The spectral gap from a supersymmetric partner

(a) On the line let W = −e^(−2x) + (1/4)e^(−x) + 4 and H₋ = −d²/dx² + W² − W′. Bound the gap Δ above its ground state.
(b) As in (a), with W = −e^(−2x) + (1/2)e^(−x) + 4.
(c) As in (a), with W = −e^(−2x) + e^(−x) + 4.

Bounds are rounded outwards (lower ones down, upper ones up). Percentages come from the rounded numbers as printed.

(a) With Q = d/dx + W, H₋ = Q†Q annihilates the normalizable exp(−∫W). QQ† has the same spectrum without that zero, so Δ is the lowest level of H = QQ† = −d²/dx² + V, with V = W² + W′. Put y = e^(−x) > 0, so that y′ = −y and V = y⁴ − y³/2 − 95y²/16 + 7y/4 + 16.

The Bakry–Émery bound Δ ≥ inf 2W′ says nothing, as 2W′ = 4y² − y/2 gets down to about −0.016.

For real w(x), integrating ‖ψ′ + wψ‖² by parts gives H = A†A + U, with A = d/dx + w and U = V + w′ − w². As A†A ≥ 0, Δ ≥ inf U, and a number lies under U if the difference can be written with no negative term.

With w = ay², U = (1 − a²)y⁴ − y³/2 − (2a + 95/16)y² + 7y/4 + 16, and inf U is largest near a = −0.292. For w = −y²/4,
  w′ = y²/2 and w² = y⁴/16
  U = 15y⁴/16 − y³/2 − 87y²/16 + 7y/4 + 16
  U − 135/16 = 15y⁴/16 − y³/2 − 87y²/16 + 7y/4 + 121/16 = (y − 11/6)²(15y²/16 + 47y/16 + 8927/6336) + (1225/1584)(y − 803/420)² ≥ 0
so Δ ≥ 135/16 > 8.437.

With w = by² + a, U = (1 − b²)y⁴ − y³/2 − (2ab + 2b + 95/16)y² + 7y/4 + 16 − a², and inf U is largest near a = 1.92 and b = −0.853. For w = 29/15 − 5y²/6,
  w′ = 5y²/3 and w² = 25y⁴/36 − 29y²/9 + 841/225
  U = 11y⁴/36 − y³/2 − 151y²/144 + 7y/4 + 2759/225
  U − 49/4 = y(y − 7/4)²(11y/36 + 41/72) + 5y²/576 + 7y/1152 + 11/900 ≥ 0
so Δ ≥ 49/4 = 12.25.

With w = ky² + by + a, U = (1 − k²)y⁴ − (2bk + 1/2)y³ − (2ak + b² + 2k + 95/16)y² + (−2ab − b + 7/4)y + 16 − a², and inf U is largest near a = 1.82, b = 0.307 and k = −1.00. For w = −y² + 3y/10 + 73/40,
  w′ = 2y² − 3y/10 and w² = y⁴ − 3y³/5 − 89y²/25 + 219y/200 + 5329/1600
  U = y³/10 − 151y²/400 + 71y/200 + 20271/1600
  U − 2533/200 = y³/10 − 151y²/400 + 71y/200 + 7/1600 = (1/10)y(y − 19/10)² + (1/400)(y − 6/5)² + 31/40000 ≥ 0
so Δ ≥ 2533/200 = 12.665.

No orthogonality is needed for an upper bound on the partner. Take ψ = φ = y⁴ e^(−3y), so that ψ′/φ = 3y − 4. Averaging over the normalized φ², ⟨yⁿ⁺¹⟩/⟨yⁿ⟩ = (n + 8)/6, so ⟨y⟩ = 4/3, ⟨y²⟩ = 2, ⟨y³⟩ = 10/3 and ⟨y⁴⟩ = 55/9. Then
  kinetic = ⟨9y² − 24y + 16⟩ = 18 − 32 + 16 = 2
  potential = ⟨y⁴ − y³/2 − 95y²/16 + 7y/4 + 16⟩ = 55/9 − 5/3 − 95/8 + 7/3 + 16 = 785/72
and Δ ≤ 2 + 785/72 = 929/72 < 12.903.

So 12.665 ≤ Δ ≤ 12.903, a gap of 1.9% of Δ itself. Numerically (uncertified) Δ ≈ 12.7164. On the same scale the lower bounds 8.437, 12.250 and 12.665 miss it by 34%, 3.7% and 0.40%, and the upper by 1.5%.

(b) Put y = e^(−x) > 0, so that y′ = −y and V = y⁴ − y³ − 23y²/4 + 7y/2 + 16.

The Bakry–Émery bound Δ ≥ inf 2W′ says nothing, as 2W′ = 4y² − y gets down to about −0.063.

With w = ay², U = (1 − a²)y⁴ − y³ − (2a + 23/4)y² + 7y/2 + 16, and inf U is largest near a = −0.255. For w = −y²/4,
  w′ = y²/2 and w² = y⁴/16
  U = 15y⁴/16 − y³ − 21y²/4 + 7y/2 + 16
  U − 71/8 = 15y⁴/16 − y³ − 21y²/4 + 7y/2 + 57/8 = y(y − 2)²(15y/16 + 11/4) + 2(y − 15/8)² + 3/32 ≥ 0
so Δ ≥ 71/8 = 8.875.

With w = by² + a, U = (1 − b²)y⁴ − y³ − (2ab + 2b + 23/4)y² + 7y/2 + 16 − a², and inf U is largest near a = 1.83 and b = −0.722. For w = 29/16 − 11y²/16,
  w′ = 11y²/8 and w² = 121y⁴/256 − 319y²/128 + 841/256
  U = 135y⁴/256 − y³ − 241y²/128 + 7y/2 + 3255/256
  U − 25/2 = y(y − 19/10)²(135y/256 + 257/256) + (29/1024)(y − 5/2)² + 7y/400 + 155/4096 ≥ 0
so Δ ≥ 25/2 = 12.5.

With w = ky² + by + a, U = (1 − k²)y⁴ − (2bk + 1)y³ − (2ak + b² + 2k + 23/4)y² + (−2ab − b + 7/2)y + 16 − a², and inf U is largest near a = 1.60, b = 0.631 and k = −1.00. For w = −y² + 19y/30 + 8/5,
  w′ = 2y² − 19y/30 and w² = y⁴ − 19y³/15 − 2519y²/900 + 152y/75 + 64/25
  U = 4y³/15 − 214y²/225 + 21y/25 + 336/25
  U − 671/50 = 4y³/15 − 214y²/225 + 21y/25 + 1/50 = (4/15)y(y − 9/5)² + (2/225)(y − 3/2)² + y/375 ≥ 0
so Δ ≥ 671/50 = 13.42.

Take ψ = φ = y^(9/2) e^(−3y), so that ψ′/φ = 3y − 9/2. Averaging over the normalized φ², ⟨yⁿ⁺¹⟩/⟨yⁿ⟩ = (n + 9)/6, so ⟨y⟩ = 3/2, ⟨y²⟩ = 5/2, ⟨y³⟩ = 55/12 and ⟨y⁴⟩ = 55/6. Then
  kinetic = ⟨9y² − 27y + 81/4⟩ = 45/2 − 81/2 + 81/4 = 9/4
  potential = ⟨y⁴ − y³ − 23y²/4 + 7y/2 + 16⟩ = 55/6 − 55/12 − 115/8 + 21/4 + 16 = 275/24
and Δ ≤ 9/4 + 275/24 = 329/24 < 13.709.

So 13.420 ≤ Δ ≤ 13.709, a gap of 2.1% of Δ itself. Numerically (uncertified) Δ ≈ 13.5463. On the same scale the lower bounds 8.875, 12.500 and 13.420 miss it by 34%, 7.7% and 0.93%, and the upper by 1.2%.

(c) Put y = e^(−x) > 0, so that y′ = −y and V = y⁴ − 2y³ − 5y² + 7y + 16.

The Bakry–Émery bound Δ ≥ inf 2W′ says nothing, as 2W′ = 4y² − 2y gets down to about −0.25.

With w = ky² + by + a, U = (1 − k²)y⁴ − (2bk + 2)y³ − (2ak + b² + 2k + 5)y² + (−2ab − b + 7)y + 16 − a², and inf U is largest near a = 0.925, b = 1.37 and k = −1.00. For w = −y² + 11y/8 + 7/8,
  w′ = 2y² − 11y/8 and w² = y⁴ − 11y³/4 + 9y²/64 + 77y/32 + 49/64
  U = 3y³/4 − 201y²/64 + 103y/32 + 975/64
  U − 181/12 = 3y³/4 − 201y²/64 + 103y/32 + 29/192 = (3/4)y(y − 17/8)² + (3/64)(y − 43/24)² + 7/12288 ≥ 0
so Δ ≥ 181/12 > 15.08.

Take ψ = φ = y⁵ e^(−3y), so that ψ′/φ = 3y − 5. Averaging over the normalized φ², ⟨yⁿ⁺¹⟩/⟨yⁿ⟩ = (n + 10)/6, so ⟨y⟩ = 5/3, ⟨y²⟩ = 55/18, ⟨y³⟩ = 55/9 and ⟨y⁴⟩ = 715/54. Then
  kinetic = ⟨9y² − 30y + 25⟩ = 55/2 − 50 + 25 = 5/2
  potential = ⟨y⁴ − 2y³ − 5y² + 7y + 16⟩ = 715/54 − 110/9 − 275/18 + 35/3 + 16 = 362/27
and Δ ≤ 5/2 + 362/27 = 859/54 < 15.91.

So 15.08 ≤ Δ ≤ 15.91, a gap of 5.3% of Δ itself. Numerically (uncertified) Δ ≈ 15.612. On the same scale the lower bound misses it by 3.4%, and the upper by 1.9%.